7 repelling beads joined by 10 springs

Classical beads a to g move in three dimensions. Each of the springs ab, ad, ag, bc, be, bg, cd, ce, cf, de has the energy r²/2, and each of the 21 pairs of beads adds 1/r, r being their distance. Springs can cross. Enclose the lowest energy E₀.

Bounds are rounded outwards (lower ones down, upper ones up), the best c down, and energies in other dimensions up. Gaps come from the printed bounds.

For any w > 0, 1/r ≥ m(w) − wr²/2 with m = (3/2)w^(1/3), and equality at w = 1/r³. Giving each pair a weight w leaves Σ m(w) plus a quadratic form in the positions, with the matrix Ω = L − L(w), where L is the springs' graph Laplacian and L(w) that of the weights. So Ω ⪰ 0 proves E₀ ≥ Σ m(w).

Equal weights. The degrees are 3, 4, 4, 3, 3, 1, 2, and det(λ − L) = λ(λ − 4)(λ⁵ − 16λ⁴ + 94λ³ − 248λ² + 286λ − 112). Its lowest nonzero root, 0.8005, must cover the eigenvalue 7w of L(w), so w = 0.1143 (rounded down) and E₀ ≥ 15.28.

Paths. There are 10, 9, 2 pairs at graph distances D = 1, 2, 3. Try w = c/D³. By Cauchy–Schwarz a pair's r² is at most D times the sum of r² along a shortest path, so it loads each spring there by c/D², shared equally among such paths. The eight heaviest loads, divided by c, are
cf: 1 + 3/4 + 2/9 = 1.9722
bc: 1 + (17/6)/4 + (3/2)/9 = 1.875
ad: 1 + (7/3)/4 + (1/2)/9 = 1.6389
bg: 1 + 2/4 + 1/9 = 1.6111
cd: 1 + (11/6)/4 + (1/2)/9 = 1.5139
be: 1 + (11/6)/4 = 1.4583
ab: 1 + (4/3)/4 + (1/2)/9 = 1.3889
ag ce: 1 + 1/4 = 1.25
Loads up to 1 keep Ω ⪰ 0, so c ≈ 0.5070. The unrounded c gives m ≈ 1.1961, 0.5981, 0.3987 and E₀ ≥ 18.14. Testing Ω directly allows c = 0.6003, for 19.19.

Free weights. E is convex in the Gram matrix of the beads, so its minimum in 6 dimensions is easy to find, and its unrounded distances give the best w, here rounded down.
pairs | D | r | w | m
ab | 1 | 1.086 | 0.779 | 1.380184
ad | 1 | 1.255 | 0.505 | 1.194506
ag | 1 | 1.073 | 0.81 | 1.398255
bc | 1 | 1.323 | 0.431 | 1.133053
be | 1 | 1.144 | 0.668 | 1.311244
bg | 1 | 1.193 | 0.589 | 1.257370
cd | 1 | 1.192 | 0.589 | 1.257370
ce | 1 | 1.015 | 0.955 | 1.477154
cf | 1 | 1.291 | 0.464 | 1.161263
de | 1 | 1.070 | 0.816 | 1.401699
ac | 2 | 1.967 | 0.131 | 0.761813
ae | 2 | 1.735 | 0.191 | 0.863845
bd | 2 | 1.361 | 0.396 | 1.101513
bf | 2 | 2.526 | 0.062 | 0.593684
cg | 2 | 2.465 | 0.0667 | 0.608322
df | 2 | 2.349 | 0.0771 | 0.638424
dg | 2 | 2.172 | 0.0975 | 0.690387
ef | 2 | 2.169 | 0.0979 | 0.691330
eg | 2 | 2.230 | 0.0901 | 0.672460
af | 3 | 3.202 | 0.0304 | 0.468147
fg | 3 | 3.629 | 0.0209 | 0.413181
Ω has the diagonal 0.554, 1.075, 1.363, 0.519, 0.182, 0.248, 0.326, and exact elimination finds only the positive pivots 0.554, 0.987, 1.06, 0.003, 0.001, 0.0005. So E₀ ≥ 20.4752. Weights of 14 digits (<0.01 s) give 20.481562, and with the best of 150 descents in 3D,
20.481562 ≤ E₀ ≤ 20.481563.

Relative to the upper bound, the gap is 25% with equal weights, 11% with paths, 6.3% with the best c and under 0.0001% with free weights. The relaxed optimum spans 3 dimensions (numerically), with Σx² = 8.77, 1.59, 0.814 along its principal axes. The best energies found in 1D (22.6173) and in 2D (20.7170) obey the same bound.